Magnetization steps of spins 1/2 on a polyhedron of 16 triangles and 2 quadrilaterals

All 12 sites have spin s = 1/2. H = Σ J Sᵢ·Sⱼ over 28 bonds:
J = 1 on the path 1–2–…–12, 1–4, 1–7, 2–5, 2–6, 2–7, 3–5, 4–7, 4–8, 5–8, 5–11, 6–9, 6–10, 6–11, 7–9, 8–11, 8–12, 9–12
Bound the lowest energy E(S) of each total spin. With M the total Sᶻ, which M are provably the ground state's in H − hM?

Bounds on E(S) are rounded outwards (lower ones down, upper ones up), and the largest ε is rounded up. Gaps, steps and percentages come from the printed numbers.

The polarized state has E(6) = 28×0.25 = 7. A magnon Σ uᵢS⁻ᵢ lowers this by ε if εuᵢ = Σⱼ J sⱼ(uᵢ − uⱼ). Here Σⱼ J sⱼ is 1.5 on {1,3,10,12}, 2.5 on {2,4,9,11} and 3 on {5,6,7,8}, which leads to ε(ε² − 6ε + 33/4)(ε³ − 8ε² + (73/4)ε − 19/2)(ε³ − 7ε² + (61/4)ε − 41/4)² = 0. The largest ε is the top root of ε³ − 8ε² + (73/4)ε − 19/2, just under 4.1692. Magnons are bosons whose hard cores and SᶻSᶻ repulsion (J > 0) only raise the energy, so E(6 − k) ≥ 7 − 4.1692k, and ε is the saturation field.

For S = 2, split H − (1/3)M into solvable pieces and their symmetry images, whose minima add up to a lower bound. S(A) sums the spins on the sites A, and a ⊗ b → c gives the sizes of two spins and of their sum. M′ is a piece's own M:
  (1/12) S₂·S(1,3,6) is least at 1/2 ⊗ 3/2 → 1: (1/12)×(−5/4) = −5/48; likewise S₄·S(1,3,8), S₉·S(7,10,12) and S₁₁·S(5,10,12)
  (1/12) S₂·S(1,3,5,6,7) is least at 1/2 ⊗ 5/2 → 2: (1/12)×(−7/4) = −7/48; likewise S₄·S(1,3,5,7,8), S₉·S(6,7,8,10,12) and S₁₁·S(5,6,8,10,12)
  (1/4) S(1,2,7)² is least at spin 1/2: (1/4)×(3/4) = 3/16 [8 images]
  (5/24) S(2,5,6)² is least at spin 1/2: (5/24)×(3/4) = 5/32 [8 images]
  (1/3) S(1,3)·S(2,4) − (1/3)M′ is least at 1 ⊗ 1 → 0: (1/3)×(−2) − (1/3)×0 = −2/3; likewise S(9,11)·S(10,12)
  (1/6) S(5,7)·S(6,8) − (1/3)M′ is least at 1 ⊗ 1 → 1: (1/6)×(−1) − (1/3)×1 = −1/2
Bonds in several pieces get their full J: 1/2 + 1/3 + 2×1/12 = 1 on 1–2; 2×1/2 = 1 on 1–7; 1/2 + 5/12 + 1/12 = 1 on 2–5; 2×5/12 + 2×1/12 = 1 on 2–6; 2×5/12 + 1/6 = 1 on 5–6 (and bonds equivalent by symmetry). The pieces' fields total 1/3 on every site. Subtract the squares' s(s+1) terms, 33/4. The sum is −4×5/48 − 4×7/48 + 8×3/16 + 8×5/32 − 2×2/3 − 1/2 − 33/4 = −25/3, so at M = S, E(S) ≥ −25/3 + (1/3)S.

A moment bound minimizes ⟨H⟩ requiring only ⟨O†O⟩ ≥ 0 for spin polynomials O of a given degree (at degree 3, scalars and vectors on connected sites), and that S² acts as S(S+1) in the moments used. From degree 2 it also uses two facts about a sector's lowest state: ⟨[H, Sᵢ·Sⱼ×Sₖ]⟩ = 0, and ⟨[O, [H, O]]⟩ ≥ 0 for O = Σ c Sᵢ·Sⱼ. At S = 2 the sizes are 15 (<0.1 s), 243 (0.2 s) and 1531 (4 s) moments. Certified bounds on E(S), with the pieces retuned for each S:
S | multiplets | magnons ≥ | pieces ≥ | degree 1 ≥ | degree 2 ≥ | degree 3 ≥ | trial ≤
5 | 11 | 2.830 | 2.500 | −3.569 | 2.828 | 2.830 | 2.831
4 | 54 | −1.339 | −1.875 | −6.586 | −0.525 | −0.396 | −0.379
3 | 154 | −5.508 | −5.000 | −9.001 | −3.129 | −3.003 | −2.937
2 | 275 | −9.677 | −7.667 | −10.567 | −5.080 | −5.012 | −5.001
1 | 297 | −13.846 | −8.000 | −11.181 | −6.179 | −6.076 | −6.059
0 | 132 | −18.016 | −8.000 | −10.957 | −6.417 | −6.239 | −6.232

Relative to the spectrum's width, about 7 + 6.232 = 13.232, the worst gaps to the trial energies are 89% for magnons (at S = 0), 20% for pieces (at S = 2), 48% for degree 1 (at S = 5), 1.5% for degree 2 (at S = 3) and 0.50% for degree 3 (at S = 3).

M = S is lowest wherever its trial energy − hS is below the lower bound − hS′ of every other spin S′. That proves these steps below saturation:
  M = 0 between h = 0 and −6.076 + 6.232 = 0.156
  M = 1 between h = −6.059 + 6.239 = 0.18 and −5.012 + 6.059 = 1.047
  M = 2 between h = −5.001 + 6.076 = 1.075 and −3.003 + 5.001 = 1.998
  M = 3 between h = −2.937 + 5.012 = 2.075 and −0.396 + 2.937 = 2.541
  M = 4 between h = −0.379 + 3.003 = 2.624 and 2.83 + 0.379 = 3.209
  M = 5 between h = 2.831 + 0.396 = 3.227 and 7 − 2.831 = 4.169
The widest of these, at 5/6 of the full M, spans 23% of the saturation field.